LiB⁷⁺ at a bond length of 2.5, 3pπ state: a lower bound for an excited state, by cutting at its nodes

An electron moves around two fixed nuclei on the z axis: A, of charge 5, at z = −1.25, and B, of charge 3, at z = 1.25. The boron nucleus is A, not B. The electron's distances are a from A and b from B. In atomic units, without the constant Coulomb energy between A and B,
  H = −∇²/2 + V, with V = −5/a − 3/b.
Use the prolate spheroidal coordinates λ = 2(a + b)/5 and μ = 2(a − b)/5, and let p = λ² − μ², so that λ ≥ 1, −1 ≤ μ ≤ 1 and V = 8μ/(5p) − 32λ/(5p). The eigenfunctions with angular momentum 1 about the axis can be taken to be (x + iy) times a function of λ times a function of μ. E is the energy of the one with one node in λ and no nodes in μ, named here by its united-atom limit. Numerically, E ≈ −2.24840 (computed). The task is to prove E ≥ −2.25 without a basis set.

With the factor x + iy taken out, 3.125p(H + 2.25) acts as the sum of
  L = −(λ² − 1)∂²/∂λ² − 4λ∂/∂λ + 7.03125λ² − 20λ and
  M = −(1 − μ²)∂²/∂μ² + 4μ∂/∂μ + 5μ − 7.03125μ².
Let F be L's eigenvalue with one node, and G be M's with no nodes. If −2.25 is replaced by a higher energy, F + G falls, because p > 0, and it vanishes at E. So the claim is that F + G ≥ 0. Numerically F ≈ 3.5541 and G ≈ −3.5383, so the two lower bounds can afford to lose 0.0158 between them.

To bound an eigenvalue with n nodes, cut the range at any n points. Vanishing there is n conditions, so by the min–max principle the eigenvalue is at least the lowest of the pieces' own lowest eigenvalues, for functions that vanish at the cuts. Nothing is lost if the cuts are at the true nodes. By Barta's inequality, a piece's lowest eigenvalue is at least the infimum of w = Lφ/φ, or Mφ/φ, for any smooth φ that is positive inside it. Take φ to be exp(−S) times a factor that vanishes at the cuts, with separate coefficients in S on each piece. Each round works on one variable, and first tries moving its cuts, if any are free to move. If there are none, or that wins back too little of the loss, it adds a term instead. The terms to try are drawn at random from a short list, with some constants sized from the computed mean of λ on its outermost piece. They are judged by the total over the pieces, since moving the cuts can share out a gain. Optimized values are only computed. The losses come from the printed numbers, as does the final percentage, which is rounded up.

A hydrogen-like 3p orbital with this energy has its radial node at r ≈ 0.943. At that distance from the axis in the midplane, λ = √(1 + 0.64r²), so first cut at λ = 1.3. With only λ in S, some piece has no bound (computed), so include ln(λ) too.
On 1 ≤ λ ≤ 1.3, with φ = (1.3 − λ) exp(−αλ − β ln(λ)),
  w = −β(λ² − 1)/λ² + 4β + (4α − 20)λ + 7.03125λ² − 2β(λ² − 1)/(λ(1.3 − λ)) − 2α(λ² − 1)/(1.3 − λ) + 4λ/(1.3 − λ) − (β/λ + α)²(λ² − 1).
The best choice is α ≈ 4.403 and β ≈ −0.9553, for which inf w ≈ 14.2.
On λ ≥ 1.3, with φ = (λ − 1.3) exp(−αλ − β ln(λ)),
  w = −β(λ² − 1)/λ² + 4β + (4α − 20)λ + 7.03125λ² + 2β(λ² − 1)/(λ(λ − 1.3)) + 2α(λ² − 1)/(λ − 1.3) − 4λ/(λ − 1.3) − (β/λ + α)²(λ² − 1).
The best choice is α ≈ 0.908 and β ≈ 3.72, for which inf w ≈ −3.6.

μ needs no cut.
On −1 ≤ μ ≤ 1, with φ = exp(−αμ),
  w = −α²(1 − μ²) + (5 − 4α)μ − 7.03125μ².
The best choice is α ≈ 1.25, for which inf w ≈ −7.0.

Round 1. The bounds lose 7.2 on F and 3.5 on G, so work on F. The lowest piece is λ ≥ 1.3. A piece's level rises as it shrinks, so adjust the cut numerically, towards equal bounds. Rounded, the new cut is at λ = 1.5223, and inf w on the pieces is 3.5291 and 3.5272.

Round 2. The bounds lose 0.027 on F and 3.5 on G, so work on G. The best S is about 1.25μ, for which w is −6.0, −2.9, −1.6, −2.4 and −5.1 at μ = −0.9, −0.5, 0, 0.4 and 0.8. Try another term in S:
  term | inf w
  μ⁶ | −4.8538
  1/(2 + μ) | −4.6623
  1/(2 − μ) | −3.5469
  μ³ | −7.0312
Keep 1/(2 − μ), so that S = αμ + β/(2 − μ).

Round 3. The bounds lose 0.027 on F and 0.0086 on G, so work on F. An attempt to move the cut gains little. The piece whose bound is furthest below its own computed level is λ ≥ 1.5223, where the best S is about 2.5686λ − 0.392 ln(λ), for which w is 3.622, 3.581, 3.544, 4.782 and 14.698 at λ = 1.6, 1.9, 2.7, 4.4 and 7.9. Try another term in S:
  term | inf w on each piece
  ln(3 + λ) | 3.5350, 3.5545
  λ³ | 3.5343, 3.5272
  1/(1 + λ) | 3.5352, 3.5303
On the unbounded piece, λ² or λ³ would send w to −∞, so neither is ever used there, and the last entry in such a row is just the old bound.
Keep ln(3 + λ), which has the highest total, so that S = αλ + β ln(λ) + γ ln(3 + λ).

Round 4. The bounds lose 0.019 on F and 0.0086 on G, so work on F. The lowest piece is 1 ≤ λ ≤ 1.5223. A piece's level rises as it shrinks, so adjust the cut numerically, towards equal bounds. Rounded, the new cut is at λ = 1.52196, and inf w on the pieces is 3.5445 and 3.5448.

Round 5. The bounds lose 0.0096 on F and 0.0086 on G, so work on F. An attempt to move the cut gains little. The piece whose bound is furthest below its own computed level is λ ≥ 1.52196, where the best S is about 2.65165λ − 0.29187 ln(λ) − 0.667 ln(3 + λ), for which w is 3.5873, 3.5664, 3.5540, 3.9525 and 5.9418 at λ = 1.6, 1.9, 2.7, 4.4 and 7.9. Try another term in S:
  term | inf w on each piece
  ln(1 + λ) | 3.5449, 3.5621
  1/λ | 3.5449, 3.5614
  λ² | 3.5449, 3.5448
Keep ln(1 + λ), which has the highest total, so that S = αλ + β ln(λ) + γ ln(3 + λ) + δ ln(1 + λ).

Round 6. The bounds lose 0.0092 on F and 0.0086 on G, so work on F. The lowest piece is 1 ≤ λ ≤ 1.52196. A piece's level rises as it shrinks, so adjust the cut numerically, towards equal bounds. Rounded, the new cut is at λ = 1.52163, and inf w on the pieces is 3.5541 and 3.5540.

The bounds are now about 3.5540 and −3.5469, whose sum is safely positive. So it is enough to prove F ≥ 3.55 and G ≥ −3.55. On each piece, try subsets of the terms, and keep the fewest that leave room for rounding. Round their coefficients one at a time, optimizing the rest again. With these rounded coefficients, each piece's inequality is one for a polynomial on an interval, and is proved by Bernstein subdivision:
  1 ≤ λ ≤ 1.52163: φ = (1.52163 − λ) exp(−S) with S = 2.694λ − 0.96 ln(1 + λ) gives w ≥ 3.55
  λ ≥ 1.52163: φ = (λ − 1.52163) exp(−S) with S = 2.633λ + 0.53 ln(3 + λ) − 1.1 ln(1 + λ) gives w ≥ 3.55
  −1 ≤ μ ≤ 1: φ = exp(−S) with S = 2.51μ − 3.5/(2 − μ) gives w ≥ −3.55
Hence F + G ≥ 0, and E ≥ −2.25, which is within 0.072% of the computed E.